Energy bounds for the spin-1 Heisenberg chain with Fibonacci bonds

An infinite chain has spins Sₙ of length 1 (ħ = 1). A bond of type A adds Sₙ·Sₙ₊₁ to H, and one of type B adds 0.5 Sₙ·Sₙ₊₁. Each site adds 0.5 (Sᶻₙ)². The letters are those of the infinite word that A → AB, B → A generates. Bound the ground-state energy per site, e.

Bounds are rounded outwards (lower ones down, upper ones up). Gaps come from the printed bounds.

The word begins ABAABABAABAABABAABABAABA. The letter counts transform by [[1, 1], [1, 0]], with leading eigenvalue (1 + √5)/2, so A and B have frequencies (−1 + √5)/2 and (3 − √5)/2. Counting longer words in the substituted ones gives theirs likewise. Share each term equally among the windows of three spins that hold it. H is the sum of the windows' operators, so e is at least the mean of their lowest levels.

bonds | frequency | operator | lowest level
AA | −2 + √5 | 0.5 S₁·S₂ + 0.5 S₂·S₃ + (1/6) (Sᶻ₁)² + (1/6) (Sᶻ₂)² + (1/6) (Sᶻ₃)² | −1.2678
AB | (3 − √5)/2 | 0.5 S₁·S₂ + 0.25 S₂·S₃ + (1/6) (Sᶻ₁)² + (1/6) (Sᶻ₂)² + (1/6) (Sᶻ₃)² | −0.9394
BA | (3 − √5)/2 | 0.25 S₁·S₂ + 0.5 S₂·S₃ + (1/6) (Sᶻ₁)² + (1/6) (Sᶻ₂)² + (1/6) (Sᶻ₃)² | −0.9394

So e ≥ −1.0170.

On four spins equal shares give −0.9861. Shares may depend on the word, if they still add up along the chain. These optimized and rounded ones do better:

bonds | frequency | operator | lowest level
AAB | −2 + √5 | 0.35 S₁·S₂ + 0.65 S₂·S₃ + 0.25 S₃·S₄ + 0.1 (Sᶻ₁)² + 0.25 (Sᶻ₂)² + 0.4 (Sᶻ₃)² | −1.4323
ABA | (3 − √5)/2 | 0 | 0
BAA | −2 + √5 | 0.25 S₁·S₂ + 0.65 S₂·S₃ + 0.35 S₃·S₄ + 0.4 (Sᶻ₂)² + 0.25 (Sᶻ₃)² + 0.1 (Sᶻ₄)² | −1.4323
BAB | (7 − 3√5)/2 | 0.25 S₁·S₂ + S₂·S₃ + 0.25 S₃·S₄ + 0.5 (Sᶻ₂)² + 0.5 (Sᶻ₃)² | −1.7310

So e ≥ −0.9288.

From above, cut the chain into blocks in symmetrized ground states, so that cut bonds average to zero. For example, open blocks have ground energies −1.414 for A, −0.500 for B, −2.717 for AAB, −3.007 for ABA and −2.014 for BAB. Optimized cuts give e ≤ −0.585 for blocks of up to 2 spins, −0.754 for 4, −0.802 for 6, −0.820 for 8 and −0.822 for 10. With up to six, the main blocks are ABAA (36.5% of the spins), AABA (36.4%) and AABAA (27.0%), which as rounded add up to 99.9%. After 15 substitutions A and B become blocks of 1597 and 987 spins that tile the chain with the frequencies of A and B. On them, matrix-product states of bond dimension 16 have energies of at most −1372.14 and −847.22, so the mean energy over the mean length gives e ≤ −0.858.

In the optimized lower bounds below, each window may pass to the next any operator on their common spins, which can beat the shares printed above. A gap is the distance to −0.858, as a fraction of that bound's depth below the infinite-temperature energy of 1/3.

spins | words | equal shares | gap | optimized | gap | time
3 | 3 | −1.0170 | 13% | −0.957 | 8.3% | 0.3 s
4 | 4 | −0.9861 | 11% | −0.928 | 5.9% | 0.9 s
5 | 5 | −0.947 | 7.5% | −0.895 | 3.1% | 5 s

Hence −0.895 ≤ e ≤ −0.858. The lower bound comes from the optimized windows of five spins in this table, by a separate certificate that is not printed.